Ground-state phase diagram of the hard-core lattice gas on the hexagonal lattice of chains

The infinite hexagonal lattice of chains consists of the integer points (x, y, z), with metric R² = 3x² + 3xy + 3y² + 2z². Each site has an occupation n = 0 or 1, and H = Σ V nᵢnⱼ − Σ μ nᵢ, counting each pair once, with couplings labelled by symmetry class. No two particles may form a pair of class 1.

class | R² | example | pairs per site
1 | 2 | (0,0,0) to (0,0,1) | 1
2 | 3 | (0,0,0) to (1,0,0) | 3
3 | 5 | (0,0,0) to (1,0,1) | 6
4 | 8 | (0,0,0) to (0,0,2) | 1

Bound the ground-state energy per site, E₀, for all real V₂, V₃, V₄ and μ.

With spatial averages θ = ⟨n⟩ and P = ⟨nᵢnⱼ⟩, the energy per site is E = −μθ + 3V₂P₂ + 6V₃P₃ + V₄P₄. An inequality that holds in every state of a small cluster can be averaged over all the cluster's symmetry images. That makes it a linear constraint on these moments in any configuration, periodic or not. Below, a, b, c, … are the values on a cluster's sites, in order, and brackets give the classes of their pairs.

On the pair a (0,0,0), b (0,0,2) [in class 4], L₁ = ⟨b(1−a)⟩ = θ − P₄ ≥ 0.
On the right triangle a (0,0,0), b (1,0,0), c (0,0,1) [ac excluded; ab in class 2; bc in 3], the integer N = a−b+c has ⟨N⟩ = θ and ⟨N²⟩ = 3θ − 2P₂ − 2P₃, so N(N−1) ≥ 0 gives L₂ = θ − P₂ − P₃ ≥ 0.
On (0,0,0), (0,1,0), (1,0,1) [ab in 2; ac, bc in 3], (a+b−c)(a+b−c−1) ≥ 0 gives L₃ = θ + P₂ − 2P₃ ≥ 0.
On (0,0,0), (0,0,1), (0,0,2) [ab, bc excluded; ac in 4], (a+b+c−1)(a+b+c−2) ≥ 0 gives L₄ = 1 − 3θ + P₄ ≥ 0.
On a (0,0,−1), b (0,0,0), c (1,0,0), d (0,0,1) [ab, bd excluded; bc in 2; ac, cd in 3; ad in 4], N = a+b−c+d has ⟨N⟩ = 2θ and ⟨N²⟩ = 4θ − 2P₂ − 4P₃ + 2P₄, so N(N−1) ≥ 0 gives L₅ = θ − P₂ − 2P₃ + P₄ ≥ 0.
On the sites of L₅, N = a+b+c+d has ⟨N⟩ = 4θ and ⟨N²⟩ = 4θ + 2P₂ + 4P₃ + 2P₄, so (N−1)(N−2) ≥ 0 gives L₆ = 1 − 4θ + P₂ + 2P₃ + P₄ ≥ 0.
On the rectangle a (0,0,0), b (1,0,0), c (0,0,1), d (1,0,1) [ac, bd excluded; ab, cd in 2; ad, bc in 3], N = a+b+c+d has ⟨N⟩ = 4θ and ⟨N²⟩ = 4θ + 4P₂ + 4P₃, so (N−1)(N−2) ≥ 0 gives L₇ = 1 − 4θ + 2P₂ + 2P₃ ≥ 0.
On a (0,0,−1), b (0,0,0), c (1,0,0), d (0,1,0), e (0,0,1) [ab, be excluded; bc, bd, cd in 2; ac, ad, ce, de in 3; ae in 4], N = a+b−c−d+e has ⟨N⟩ = θ and ⟨N²⟩ = 5θ − 2P₂ − 8P₃ + 2P₄, so N(N−1) ≥ 0 gives L₈ = 2θ − P₂ − 4P₃ + P₄ ≥ 0.
On a (0,0,0), b (1,0,0), c (0,1,0), d (0,0,1), e (1,0,1), f (0,1,1) [ad, be, cf excluded; ab, ac, bc, de, df, ef in 2; ae, af, bd, bf, cd, ce in 3], N = a+b+c+d+e+f has ⟨N⟩ = 6θ and ⟨N²⟩ = 6θ + 12P₂ + 12P₃, so (N−1)(N−2) ≥ 0 gives L₉ = 1 − 6θ + 6P₂ + 6P₃ ≥ 0.
On a (0,0,−1), b (1,0,−1), c (0,1,−1), d (0,0,0), e (1,0,0), f (0,1,0), g (0,0,1), k (1,0,1), l (0,1,1), m (0,0,2), o (1,0,2), p (0,1,2), add these lines, whose means follow the arrows:
  4(d + e + f + g + k + l) → 24θ
  −4(de + df + ef + gk + gl + kl) → −24P₂
  −2(ae + af + bd + bf + cd + ce + go + gp + km + kp + lm + lo) − 3(dk + dl + eg + el + fg + fk) → −42P₃
  2(ag + bk + cl + dm + eo + fp) → 12P₄
Over 512 allowed states the least sum is 0, so L₁₀ = 4θ − 4P₂ − 7P₃ + 2P₄ ≥ 0.
On a (0,0,−1), b (1,0,−1), c (0,1,−1), d (0,0,0), e (1,0,0), f (0,1,0), g (0,0,1), k (1,0,1), l (0,1,1), m (0,0,2), o (1,0,2), p (0,1,2), r (0,0,3), s (1,0,3), t (0,1,3), add:
  3(d + e + f + m + o + p) + 2(g + k + l) → 24θ
  −3(de + df + ef + mo + mp + op) − 4(gk + gl + kl) → −30P₂
  −3(ae + af + bd + bf + cd + ce + ms + mt + or + ot + pr + ps) − 4(dk + dl + eg + el + fg + fk + go + gp + km + kp + lm + lo) → −84P₃
  4(dm + eo + fp) + 3(ag + bk + cl + gr + ks + lt) → 30P₄
Over 2,197 allowed states the least sum is −6, so L₁₁ = 1 + 4θ − 5P₂ − 14P₃ + 5P₄ ≥ 0.
On a cluster of 15 sites, optimized weights (not listed), checked on all 2,197 allowed states, give L₁₂ = 4 − 18θ + 6P₂ + 14P₃ + 7P₄ ≥ 0.
On a cluster of 15 sites, optimized weights (not listed), checked on all 2,197 allowed states, give L₁₃ = 4 − 18θ + 6P₂ + 15P₃ + 6P₄ ≥ 0.
On the sites of L₁₁, add:
  −2(a + b + c + r + s + t) − 6(d + e + f + g + k + l + m + o + p) → −66θ
  3(de + df + ef + mo + mp + op) + gk + gl + kl → 21P₂
  2(ae + af + bd + bf + cd + ce + dk + dl + eg + el + fg + fk + go + gp + km + kp + lm + lo + ms + mt + or + ot + pr + ps) → 48P₃
  3(dm + eo + fp) + 2(ag + bk + cl + gr + ks + lt) → 21P₄
Over 2,197 allowed states the least sum is −15, so L₁₄ = 5 − 22θ + 7P₂ + 16P₃ + 7P₄ ≥ 0.
On the sites of L₁₁, add:
  −(a + b + c + r + s + t) − 3(d + e + f + g + k + l + m + o + p) → −33θ
  2(de + df + ef + mo + mp + op) + gk + gl + kl → 15P₂
  ae + af + bd + bf + cd + ce + dk + dl + eg + el + fg + fk + go + gp + km + kp + lm + lo + ms + mt + or + ot + pr + ps → 24P₃
  ag + bk + cl + dm + eo + fp + gr + ks + lt → 9P₄
Over 2,197 allowed states the least sum is −7, so L₁₅ = 7 − 33θ + 15P₂ + 24P₃ + 9P₄ ≥ 0.

These, with the obvious P₂ ≥ 0, P₃ ≥ 0 and P₄ ≥ 0, enclose a polytope with 15 vertices. As E is linear, its least value at a vertex bounds E₀ from below.

vertex | k with Lₖ = 0 | θ | P₂ | P₃ | P₄ | E
I | 1, 2, 3, 5, 8, 10 | 0 | 0 | 0 | 0 | 0
II | 1, 2, 4, 6, 7 | 1/2 | 1/2 | 0 | 1/2 | (3V₂ + V₄ − μ)/2
III | 1, 2, 3, 4, 7, 8, 10, 11 | 1/2 | 1/6 | 1/3 | 1/2 | (V₂ + 4V₃ + V₄ − μ)/2
IV | 2, 4, 5, 6, 10, 12, 13, 14 | 1/3 | 1/3 | 0 | 0 | (3V₂ − μ)/3
V | 3, 4, 5, 6, 7, 8, 9, 11, 15 | 1/3 | 0 | 1/6 | 0 | (3V₃ − μ)/3
VI | 9, 12, 13, 15 | 1/4 | 1/12 | 0 | 0 | (V₂ − μ)/4
VII | 1, 7, 9 | 1/3 | 1/6 | 0 | 1/3 | (3V₂ + 2V₄ − 2μ)/6
VIII | 6, 7, 9, 13, 14, 15 | 1/3 | 1/6 | 0 | 1/6 | (3V₂ + V₄ − 2μ)/6
IX | 1, 3, 7, 9 | 1/3 | 0 | 1/6 | 1/3 | (3V₃ + V₄ − μ)/3
X | 1, 9 | 1/6 | 0 | 0 | 1/6 | (V₄ − μ)/6
XI | 9 | 1/6 | 0 | 0 | 0 | −μ/6
XII | 5, 8, 10, 11 | 1/3 | 1/12 | 1/6 | 1/12 | (3V₂ + 12V₃ + V₄ − 4μ)/12
XIII | 4, 5, 10, 11 | 9/25 | 3/25 | 4/25 | 2/25 | (9V₂ + 24V₃ + 2V₄ − 9μ)/25
XIV | 6, 12, 14, 15 | 14/45 | 1/9 | 1/15 | 0 | (15V₂ + 18V₃ − 14μ)/45
XV | 12, 13, 14, 15 | 22/75 | 3/25 | 2/75 | 2/75 | (27V₂ + 12V₃ + 2V₄ − 22μ)/75

Periodic structures realize these:
I: the empty lattice.
II: particles only where z ≡ 0 mod 2 (2-site cell, space group P6/mmm).
III: particles only where y + z ≡ 0 mod 2 (2-site cell, space group Immm).
IV: particles only where z ≡ 0 mod 3 (3-site cell, space group P6/mmm).
V: particles only where x − y − z ≡ 0 mod 3 (3-site cell, space group R-3m).
VI: particles only where 2y + z ≡ 0 mod 4 (4-site cell, space group Immm).
VII: particles only where 2x − 2y + 3z ≡ 0, 2 mod 6 (6-site cell, space group P6/mmm).
VIII: particles only where 2x − 2y − z ≡ 0, 2 mod 6 (6-site cell, space group R-3m).
IX: particles only where 2x − 2y + 3z ≡ 0, 1 mod 6 (6-site cell, space group P6₃/mmc).
X: particles only where 2x − 2y + 3z ≡ 0 mod 6 (6-site cell, space group P6/mmm).
XI: particles only where 2x − 2y − z ≡ 0 mod 6 (6-site cell, space group R-3m).
XII: particles only where 4x − 4y − z ≡ 0, 2, 5, 9 mod 12 (12-site cell, space group R-3m).

No structure was found for XIII, XIV or XV, so the bounds do not meet everywhere. At μ = 546, V₂ = 68, V₃ = 69, V₄ = 174, for example, XV and VI give −120 ≤ E₀ ≤ −239/2, a gap of 0.42% of the range of the realized vertices' energies, −239/2 to 0. A realized vertex is a ground state wherever no adjacent vertex (in brackets) is lower, for example:
X: μ ≥ V₄ (I), 3V₂ + V₄ ≥ μ (VII), 6V₃ + V₄ ≥ μ (IX), V₄ ≤ 0 (XI).
XI: μ ≥ 0 (I), 6V₃ ≥ μ (V), 3V₂ ≥ μ (VI), V₄ ≥ 0 (X).
XII: 4μ ≥ 3V₂ + 12V₃ + V₄ (I), 3V₂ + 12V₃ + 5V₄ ≥ 2μ (III), 3V₂ + V₄ ≤ 0 (V), 33V₂ ≥ 12V₃ + V₄ + 8μ (XIII).

The last table starts from the box in which each moment has its own range, and admits the Lₖ by cluster size. It counts the region's vertices and those that a structure realizes. The searches whose results were kept took 1 s, with candidate clusters and inequalities already listed.

inequalities | vertices | realized | relative volume
none | 16 | 1 | 667
up to 2 sites | 12 | 1 | 333
up to 3 sites | 9 | 5 | 2.04
up to 4 sites | 9 | 6 | 1.12
up to 5 sites | 9 | 6 | 1.10
up to 6 sites | 12 | 10 | 1.03
up to 12 sites | 12 | 10 | 1.002
up to 15 sites | 15 | 12 | 1.000